Building Bazley's bound for ¹A₁, ³B₁ and ¹B₁ in Li₂⁴⁺ beside two charges −1 (regular tetrahedron, R = 0.8 bohr)

Two electrons move in the continuum around fixed point charges: Li(1), Li(2), X(1) and X(2) form a regular tetrahedron of edge R, where R = 0.8. In atomic units Ĥ = h₁ + h₂ + 1/r₁₂, with h = −∇²/2 − 3/r_Li(1) − 3/r_Li(2) + 1/r_X(1) + 1/r_X(2). Energies omit the Coulomb energy among the centres, −4·3/0.8 + 1/0.8 + 9/0.8 = −2.5. The point group is C2v, with Li(1) at (0.40, 0, 0.14), Li(2) at (−0.40, 0, 0.14), X(1) at (0, −0.40, −0.42) and X(2) at (0, 0.40, −0.42). In each of the sectors ¹A₁ (totally symmetric), ³B₁ (transforming like x) and ¹B₁, the levels are E₀ ≤ E₁ ≤ …, with each multiplet counted once. Which configurations carry the lower bound on E₀?

Bounds are rounded outwards (lower ones down, upper ones up). Gaps and percentages come from the printed numbers.

The states of h below −0.368 are counted by the eigenvalues above 1 of its Birman–Schwinger kernel. Expanding that in 2024 Sturmians, with a bound on the rest, shows that eigenvalue number 32 is at most 0.972, so there are only 31: 13×a₁ + 8×b₁ + 7×b₂ + 3×a₂. Gaussian orbitals |i⟩ approximate those, and 3×a₁ + a₂ + b₂ + 2×b₁ more, marked °, allow for correlation. Bounds on their residuals prove h ≥ Σ eᵢ|i⟩⟨i| − 0.368(1 − P), where P projects on all 38. These are the main ones used below, with their radius about the centre of |charge|, their mean inverse distance from each kind of centre (which shows where they sit) and their e:

orbital | √⟨r²⟩ | ⟨1/r_Li(1)⟩ | ⟨1/r_X(1)⟩ | e
1a₁ | 0.626 | 2.28 | 1.23 | −6.587
1b₁ | 0.827 | 2.07 | 1.06 | −4.020
2a₁ | 1.68 | 0.86 | 0.65 | −1.983
3a₁ | 1.8 | 0.72 | 0.72 | −1.567
2b₁ | 2.5 | 0.62 | 0.47 | −1.256
3b₁ | 2.7 | 0.47 | 0.46 | −0.918
5a₁ | 3.6 | 0.41 | 0.34 | −0.898
4b₁ | 4.9 | 0.31 | 0.26 | −0.635
8b₁ | 8.1 | 0.19 | 0.17 | −0.386
14a₁° | 2.3 | 1.45 | 0.88 | 0.013
15a₁° | 2.0 | 1.54 | 0.91 | 0.099
16a₁° | 1.7 | 2.15 | 1.13 | 0.389
10b₁° | 2.0 | 2.30 | 0.93 | 0.632

Without repulsion a configuration has its bare energy, the sum of its e. A state with an electron outside P is only known to lie above −6.587 − 0.368 = −6.955, a ceiling on every bound from these orbitals. Bazley's projection restores part of the repulsion: by Cauchy–Schwarz, 1/r₁₂ is at least the operator that is (Q r₁₂ Q)⁻¹ on a set Q of configurations and 0 elsewhere, so that replacement lowers every level. A bound is set either by an eigenvalue of the matrix inside Q or by something left outside. Q starts from the lowest configuration. Each later step adds the lowest one outside if that holds the bound down, and otherwise the one that gains most at that step. The first few give a certificate: with their bare energies D on a diagonal and a rounded matrix M ≥ Q r₁₂ Q, completing squares in D + M⁻¹ − x leaves as many negative ones as there are eigenvalues below x. That is done with the exact M⁻¹ and shown rounded, without terms under 0.0005, and rounding M and x can leave it a little below the table's row for the same configurations. The conclusions use each table's last row, and not these short certificates.

¹A₁ has 16·17/2 (a₁⊗a₁) + 10·11/2 (b₁⊗b₁) + 8·9/2 (b₂⊗b₂) + 4·5/2 (a₂⊗a₂) = 237 configurations. From above, 128 correlated Gaussians give −11.5385, which leaves 1.6355 to recover from bare (1a₁)².

added to Q | its bare energy | bound set by | E₀ ≥ | recovered
(1a₁)² | −6.587 − 6.587 = −13.174 | Q's matrix | −11.861 | 80.3%
(1b₁)² | −4.020 − 4.020 = −8.040 | Q's matrix | −11.807 | 83.6%
1a₁ 2a₁ | −6.587 − 1.983 = −8.570 | Q's matrix | −11.793 | 84.4%
1a₁ 16a₁° | −6.587 + 0.389 = −6.198 | Q's matrix | −11.781 | 85.2%
1a₁ 3a₁ | −6.587 − 1.567 = −8.154 | Q's matrix | −11.769 | 85.9%
1a₁ 14a₁° | −6.587 + 0.013 = −6.574 | Q's matrix | −11.760 | 86.5%
1a₁ 5a₁ | −6.587 − 0.898 = −7.485 | Q's matrix | −11.754 | 86.8%
all 237 |  | Q's matrix | −11.646 | 93.4%

For the first three, with x = −11.795:

rows of M | rows of M⁻¹, to four decimals | diagonal of D + M⁻¹ − x
0.762  −0.195  −0.124 | 1.3979  0.2646  0.1096 | 0.0189
−0.195  1.016  0.034 | 0.2646  1.0351  −0.0016 | 4.7901
−0.124  0.034  1.500 | 0.1096  −0.0016  0.6758 | 3.9008

The quadratic form is about 4.790(v₂ + 0.055v₁)² + 3.901(v₃ + 0.028v₁)² + 0.0012v₁². Outside Q nothing is below 1a₁ 3a₁ at −8.154, so E₀ ≥ −11.795, against the table's −11.793.

³B₁ has 16·10 (a₁⊗b₁) + 8·4 (b₂⊗a₂) = 192 configurations. From above, 128 correlated Gaussians give −9.5790, which leaves 1.0280 to recover from bare 1a₁ 1b₁.

added to Q | its bare energy | bound set by | E₀ ≥ | recovered
1a₁ 1b₁ | −6.587 − 4.020 = −10.607 | Q's matrix | −9.698 | 88.4%
1b₁ 15a₁° | −4.020 + 0.099 = −3.921 | Q's matrix | −9.686 | 89.6%
1b₁ 3a₁ | −4.020 − 1.567 = −5.587 | Q's matrix | −9.675 | 90.7%
1a₁ 10b₁° | −6.587 + 0.632 = −5.955 | Q's matrix | −9.667 | 91.4%
1a₁ 2b₁ | −6.587 − 1.256 = −7.843 | Q's matrix | −9.657 | 92.4%
1b₁ 14a₁° | −4.020 + 0.013 = −4.007 | Q's matrix | −9.652 | 92.9%
1a₁ 4b₁ | −6.587 − 0.635 = −7.222 | Q's matrix | −9.648 | 93.3%
all 192 |  | Q's matrix | −9.605 | 97.5%

For the first three, with x = −9.677:

rows of M | rows of M⁻¹, to four decimals | diagonal of D + M⁻¹ − x
1.100  −0.158  −0.150 | 0.9344  0.0999  0.0803 | 0.0044
−0.158  1.592  −0.142 | 0.0999  0.6430  0.0553 | 6.3990
−0.150  −0.142  1.923 | 0.0803  0.0553  0.5304 | 4.6204

The quadratic form is about 6.399(v₂ + 0.016v₁ + 0.009v₃)² + 4.620(v₃ + 0.017v₁)² + 0.0015v₁². Outside Q nothing is below 1a₁ 2b₁ at −7.843, so E₀ ≥ −9.677, against the table's −9.675.

¹B₁ has 16·10 (a₁⊗b₁) + 8·4 (b₂⊗a₂) = 192 configurations. From above, 128 correlated Gaussians give −8.8267, which leaves 1.7803 to recover from bare 1a₁ 1b₁.

added to Q | its bare energy | bound set by | E₀ ≥ | recovered
1a₁ 1b₁ | −6.587 − 4.020 = −10.607 | Q's matrix | −9.197 | 79.2%
1a₁ 10b₁° | −6.587 + 0.632 = −5.955 | Q's matrix | −9.163 | 81.1%
1a₁ 2b₁ | −6.587 − 1.256 = −7.843 | Q's matrix | −9.125 | 83.2%
1b₁ 16a₁° | −4.020 + 0.389 = −3.631 | Q's matrix | −9.106 | 84.3%
1a₁ 4b₁ | −6.587 − 0.635 = −7.222 | Q's matrix | −9.089 | 85.3%
1a₁ 8b₁ | −6.587 − 0.386 = −6.973 | Q's matrix | −9.072 | 86.2%
1b₁ 15a₁° | −4.020 + 0.099 = −3.921 | Q's matrix | −9.060 | 86.9%
all 192 |  | Q's matrix | −8.974 | 91.7%

For the first three, with x = −9.128:

rows of M | rows of M⁻¹, to four decimals | diagonal of D + M⁻¹ − x
0.710  −0.166  −0.205 | 1.5058  0.2181  0.1607 | 0.0268
−0.166  1.360  −0.290 | 0.2181  0.7871  0.1179 | 3.9601
−0.205  −0.290  2.315 | 0.1607  0.1179  0.4610 | 1.7460

The quadratic form is about 3.960(v₂ + 0.055v₁ + 0.030v₃)² + 1.742(v₃ + 0.088v₁)² + 0.0012v₁². Outside Q nothing is below 1a₁ 3b₁ at −7.505, so E₀ ≥ −9.128, against the table's −9.125.

Taking out of the full Q every configuration with an orbital of one symmetry lowers the bounds by:

orbitals | ¹A₁ | ³B₁ | ¹B₁
a₁ | 1.528 (to bare (1a₁)²) | 1.002 (to bare 1a₁ 1b₁) | 1.633 (to bare 1a₁ 1b₁)
b₁ | 0.086 | 1.002 (to bare 1a₁ 1b₁) | 1.633 (to bare 1a₁ 1b₁)
b₂ | 0.016 | 0.004 | 0.018
a₂ | 0.002 | 0.004 | 0.018

The full bounds took 66 s. In the vector that attains each (uncertified), the slack comes from the projected repulsion and from replacing h by e. Those two parts reach from the unrounded bound up to that vector's own true energy, and so need not add up to the gap to the Gaussians' upper bound. That gap is also given relative to the ionization energy (the ion's ground energy, from a separate trial function, less this level's upper bound: −6.583 + 11.538 = 4.955 for ¹A₁, −6.583 + 9.579 = 2.996 for ³B₁, −6.583 + 8.826 = 2.243 for ¹B₁).

sector | leading weights | true − projected repulsion | ⟨h₁ + h₂⟩ − bare | gap
¹A₁ | (1a₁)² 0.988, (1b₁)² 0.0051, 1a₁ 2a₁ 0.0018 | 1.5648 − 1.4610 = 0.1038 | 0.0155 | 0.1075 (2.2%)
³B₁ | 1a₁ 1b₁ 0.995, 1a₁ 2b₁ 0.0017, 1a₁ 10b₁° 0.00078 | 0.9960 − 0.9799 = 0.0161 | 0.0132 | 0.0260 (0.87%)
¹B₁ | 1a₁ 1b₁ 0.968, 1a₁ 2b₁ 0.018, 1a₁ 10b₁° 0.0069 | 1.6500 − 1.5143 = 0.1357 | 0.0470 | 0.1473 (6.6%)